Seven quantum particles joined as a network of 8 bonds: bounds from springs

Seven distinguishable particles of mass 1, except that numbers 6 and 7 have mass 10, move in the three-dimensional continuum at zero total momentum. They are bonded along 12, 23, 24, 34, 35, 45, 56, 57, and H = Σpᵢ²/2mᵢ + Σ_bonds v(r), with ħ = 1. Bound the ground-state energy E for v = −1/√r and v = r.

Bounds are rounded outwards (lower ones down, upper ones up), and the constants in their formulas in the safe direction; error margins can move even an exact value by one in its last digit. Percentages come from the printed numbers.

If the kinetic energy is at least Σap², with each p conjugate to its bond, then E is at least the sum of the lowest levels e(a) of ap² + v. The naive split divides each particle's 1/2m equally among its bonds. Any springs kr²/2 on the bonds give a split that wastes nothing: if their ground state has ⟨r²⟩ = (3/2)D on a bond, then a = kD²/2 and p = Σₗ⟨rₗ·r⟩pₗ/⟨r²⟩ (optimized Hall–Post). In the tables D, a and e are rounded down in turn, and sums count each bond of a row. For k = 1 the normal modes' z = ω² solve (10z − 1)(z − 4)(10z⁴ − 101z³ + 308z² − 278z + 50) = 0, and are 0.100, 0.238, 1.13, 3.67, 4, 5.06, so Σω = ΣD ≈ 8.03.
bonds | naive a | D | a
12 | 1/2 + 1/6 = 2/3 | 1.32425 | 0.87681
23, 24 | 1/6 + 1/6 = 1/3 | 1.06046 | 0.56228
34 | 1/6 + 1/6 = 1/3 | 0.99999 | 0.49999
35, 45 | 1/6 + 1/8 = 7/24 | 1.01351 | 0.51360
56, 57 | 1/8 + 1/20 = 7/40 | 0.78046 | 0.30455

For v = −1/√r, scaling gives e(a) ≥ −0.438042/a^(1/3). The best springs obey k ∝ 1/D^(5/4), solved by iteration (0.06 s) and rounded.
bond | naive e | e at k = 1 | tuned k | D | a | e
12 | −0.5015 | −0.4577 | 0.22 | 2.7499 | 0.8318 | −0.4658
23 (×2) | −0.6318 | −0.5308 | 0.42 | 1.6228 | 0.5530 | −0.5337
34 | −0.6318 | −0.5520 | 0.49 | 1.4433 | 0.5103 | −0.5482
35 (×2) | −0.6606 | −0.5470 | 0.52 | 1.3765 | 0.4926 | −0.5547
56 (×2) | −0.7832 | −0.6511 | 1 | 0.8127 | 0.3302 | −0.6338
Summing over bonds gives E ≥ −5.2845 (naive), −4.4675 (k = 1) and −4.4584 (tuned k). Parabolas α + 0.0809 kr²/2 that touch v lie above it, so envelope theory gives Σα + (3/2)Σω ≤ −6.1150 + 8.5988 × √0.0809, and E ≤ −3.6692. A Gaussian with variances sD has ⟨H⟩ ≤ 2.1497/s − 6.3760/s^(1/4), so E ≤ −4.3282 at s = 1.49. Write it as exp(−ρ²/4s). Any function of this hyperradius ρ sees at most −0.47772∇² − 12.900/√ρ in 18 dimensions, the operator that reproduces those terms, so E ≤ −4.3516.
Thus −4.4584 ≤ E ≤ −4.3516. Relative to the best upper bound, the three splits fall short by 21%, 2.7% and 2.5%, and the envelope misses by 16%. Tuning the springs closes 8% of the gap left at k = 1.

For v = r, scaling gives e(a) ≥ 2.3381 a^(1/3). The best springs obey k ∝ 1/√D, solved by iteration (0.06 s) and rounded.
bond | naive e | e at k = 1 | tuned k | D | a | e
12 | 2.042 | 2.23785 | 0.71 | 1.56320 | 0.86747 | 2.22987
23 (×2) | 1.621 | 1.92980 | 0.82 | 1.16957 | 0.56083 | 1.92814
34 | 1.621 | 1.85573 | 0.85 | 1.08946 | 0.50444 | 1.86122
35 (×2) | 1.550 | 1.87242 | 0.85 | 1.09232 | 0.50709 | 1.86448
56 (×2) | 1.307 | 1.57307 | 1 | 0.78907 | 0.31131 | 1.58462
Summing over bonds gives E ≥ 12.619 (naive), 14.84416 (k = 1) and 14.84557 (tuned k). Parabolas α + 0.895 kr²/2 that touch v lie above it, so envelope theory gives Σα + (3/2)Σω ≤ 5.239 + 11.084 × √0.895, and E ≤ 15.725. A Gaussian with variances sD has ⟨H⟩ ≤ 2.7710/s + 13.283 √s, so E ≤ 14.889 at s = 0.558. Functions of its hyperradius see at most −0.61578∇² + 3.1746 ρ in 18 dimensions, so E ≤ 14.879.
Thus 14.84557 ≤ E ≤ 14.879. Relative to the best upper bound, the three splits fall short by 15%, 0.23% and 0.22%, and the envelope misses by 5.7%. Tuning the springs closes 4% of the gap left at k = 1.